Which solvable potential comes closest to a Green–Sellin–Zachor potential?

In the continuum in three dimensions, H = −½∇² + V(r) in atomic units, with V(r) = −(1 + 12/(1 + 1.5(e^(2r) − 1)))/r. With n radial nodes, bound the levels (n = 0, ℓ = 3), (n = 1, ℓ = 2), (n = 2, ℓ = 1) and (n = 2, ℓ = 3) by pointwise comparison with solvable potentials. Errors, in brackets, are relative to the binding energy.

Bounds are rounded outwards (lower ones down, upper ones up). Errors and the gap come from the printed numbers.

Let U be V plus the centrifugal term. If U − W ≥ c everywhere, min–max puts each level above c plus W's level, and U − W ≤ c puts it below. Each c is proved in interval arithmetic, for rounded parameters. Only some of the forms tried are listed. On each side the last is the best, leaving aside any that barely improves on a simpler one. Errors are measured from the middle of the node count's interval.

For n = 0, ℓ = 3, U = −(1 + 12/(1 + 1.5(e^(2r) − 1)))/r + 6/r², and a validated node count gives −0.03125133 < E < −0.03125132.
- The Kratzer form, W = ½[s(s − 1)/r² − b/r], has the level ½[−b²/(2n + 2s)²]. With s = 3.44 and b = 1.53: W = 4.1968/r² − 0.765/r and U − W ≥ −0.00766, tightest at r ≈ 15. Adding ½[−(1.53/6.88)²] ≈ −0.02473 gives E ≥ −0.0324 (3.7%).
- The Pöschl–Teller form, W = ½[α²s(s − 1)/sinh²(αr) − α²b(b + 1) sech²(αr)], has the level ½[−α²(b − s − 2n)²] if b > s + 2n. With α = 0.063, s = 2.69 and b = 4.65: W = 0.00902173545/sinh²(0.063r) − 0.05213777625 sech²(0.063r) and U − W ≥ −0.024082, tightest at r ≈ 10 and 21. Adding ½[−(0.063·1.96)²] ≈ −0.007624 gives E ≥ −0.03171 (1.5%).
- The oscillator form, W = ½[s(s − 1)/r² + b²r²], has the level ½[b(4n + 2s + 1)]. With s = 4 and b = 0.0111: W = 6/r² + 0.000061605r² and U − W ≤ −0.07464, tightest at r ≈ 20. Adding ½[0.0111·9] ≈ 0.04995 gives E ≤ −0.0246 (21%).
- Pöschl–Teller, with α = 0.045, s = 4 and b = 9.16: W = 0.01215/sinh²(0.045r) − 0.09422892 sech²(0.045r) and U − W ≤ 0.00002, tightest at r ≈ 18 and ∞. Adding ½[−(0.045·5.16)²] ≈ −0.02696 gives E ≤ −0.0269 (14%).
- Coulomb, with s = 4 and b = 2: W = 6/r² − 1/r and U − W ≤ 0, tightest at r = ∞. Adding ½[−(2/8)²] ≈ −0.03125000 gives E ≤ −0.0312500 (0.0042%).
- From above, the search found no gain from moving s away from 4 in the Coulomb form.
The gap is 1.5%. This is how far the two best curves lie from U:
r | 7.9 | 12 | 17 | 24 | 32
probability inside r | 2% | 15% | 48% | 85% | 98%
Pöschl–Teller, below | 0.001171 | 0.000190 | 0.000192 | 0.000113 | 0.001600
Coulomb, above | 1×10⁻⁷ | 3×10⁻¹¹ | under 10⁻¹² | under 10⁻¹² | under 10⁻¹²

For n = 1, ℓ = 2, U = −(1 + 12/(1 + 1.5(e^(2r) − 1)))/r + 3/r², and a validated node count gives −0.031411 < E < −0.031410.
- Kratzer, with s = 2.12 and b = 1.47: W = 1.1872/r² − 0.735/r and U − W ≥ −0.00969, tightest at r ≈ 14. Adding ½[−(1.47/6.24)²] ≈ −0.02775 gives E ≥ −0.0375 (19%).
- Pöschl–Teller, with α = 0.077, s = 1.8 and b = 5.08: W = 0.00426888/sinh²(0.077r) − 0.0915627328 sech²(0.077r) and U − W ≥ −0.02834, tightest at r ≈ 5.2 and 23. Adding ½[−(0.077·1.28)²] ≈ −0.00486 gives E ≥ −0.0332 (5.7%).
- Oscillator, with s = 3 and b = 0.00607: W = 3/r² + 0.00001842245r² and U − W ≤ −0.04991, tightest at r ≈ 30. Adding ½[0.00607·11] ≈ 0.03339 gives E ≤ −0.0165 (47%).
- Pöschl–Teller, with α = 0.035, s = 3 and b = 10.7: W = 0.003675/sinh²(0.035r) − 0.076678875 sech²(0.035r) and U − W ≤ 0.00023, tightest at r ≈ 22 and ∞. Adding ½[−(0.035·5.7)²] ≈ −0.01990 gives E ≤ −0.0196 (38%).
- Coulomb, with s = 3 and b = 2: W = 3/r² − 1/r and U − W ≤ 0, tightest at r = ∞. Adding ½[−(2/8)²] ≈ −0.031250 gives E ≤ −0.03125 (0.51%).

For n = 2, ℓ = 1, U = −(1 + 12/(1 + 1.5(e^(2r) − 1)))/r + 1/r², and a validated node count gives −0.05452 < E < −0.05451.
- The Eckart form, W = ½[s(s − 1)α²/sinh²(αr) − bα coth(αr)], has the level ½[−b²/(2n + 2s)² − α²(n + s)²] if b > 2α(n + s)². With α = 0.35, s = 1.17 and b = 7.55: W = 0.012182625/sinh²(0.35r) − 1.32125 coth(0.35r) and U − W ≥ 1.2182, tightest at r ≈ 0.26 and 6.9. Adding ½[−(7.55/6.34)² − 1.1095²] ≈ −1.32456 gives E ≥ −0.1064 (95%).
- Coulomb, with s = 2 and b = 2: W = 1/r² − 1/r and U − W ≤ 0, tightest at r = ∞. Adding ½[−(2/8)²] ≈ −0.03125 gives E ≤ −0.0312 (43%).

For n = 2, ℓ = 3, U = −(1 + 12/(1 + 1.5(e^(2r) − 1)))/r + 6/r², and a validated node count gives −0.013889675 < E < −0.013889674.
- Kratzer, with s = 3.46 and b = 1.79: W = 4.2558/r² − 0.895/r and U − W ≥ −0.00159, tightest at r ≈ 33. Adding ½[−(1.79/10.92)²] ≈ −0.01343 gives E ≥ −0.0151 (8.7%).
- Pöschl–Teller, with α = 0.036, s = 2.23 and b = 7.9: W = 0.0017773992/sinh²(0.036r) − 0.04556088 sech²(0.036r) and U − W ≥ −0.01309, tightest at r ≈ 10 and 50. Adding ½[−(0.036·1.67)²] ≈ −0.00181 gives E ≥ −0.0149 (7.3%).
- Oscillator, with s = 4 and b = 0.0016: W = 6/r² + 0.00000128r² and U − W ≤ −0.02051, tightest at r ≈ 73. Adding ½[0.0016·17] ≈ 0.01360 gives E ≤ −0.0069 (50%).
- Pöschl–Teller, with α = 0.014, s = 4 and b = 17.2: W = 0.001176/sinh²(0.014r) − 0.03067792 sech²(0.014r) and U − W ≤ 0.00001, tightest at r ≈ 56 and ∞. Adding ½[−(0.014·9.2)²] ≈ −0.00829 gives E ≤ −0.0082 (41%).
- Coulomb, with s = 4 and b = 2: W = 6/r² − 1/r and U − W ≤ 0, tightest at r = ∞. Adding ½[−(2/12)²] ≈ −0.013888889 gives E ≤ −0.01388888 (0.0057%).

By these comparisons, the step from (n = 2, ℓ = 1) up to (n = 1, ℓ = 2) is between −0.002 and 0.076, which leaves their order open.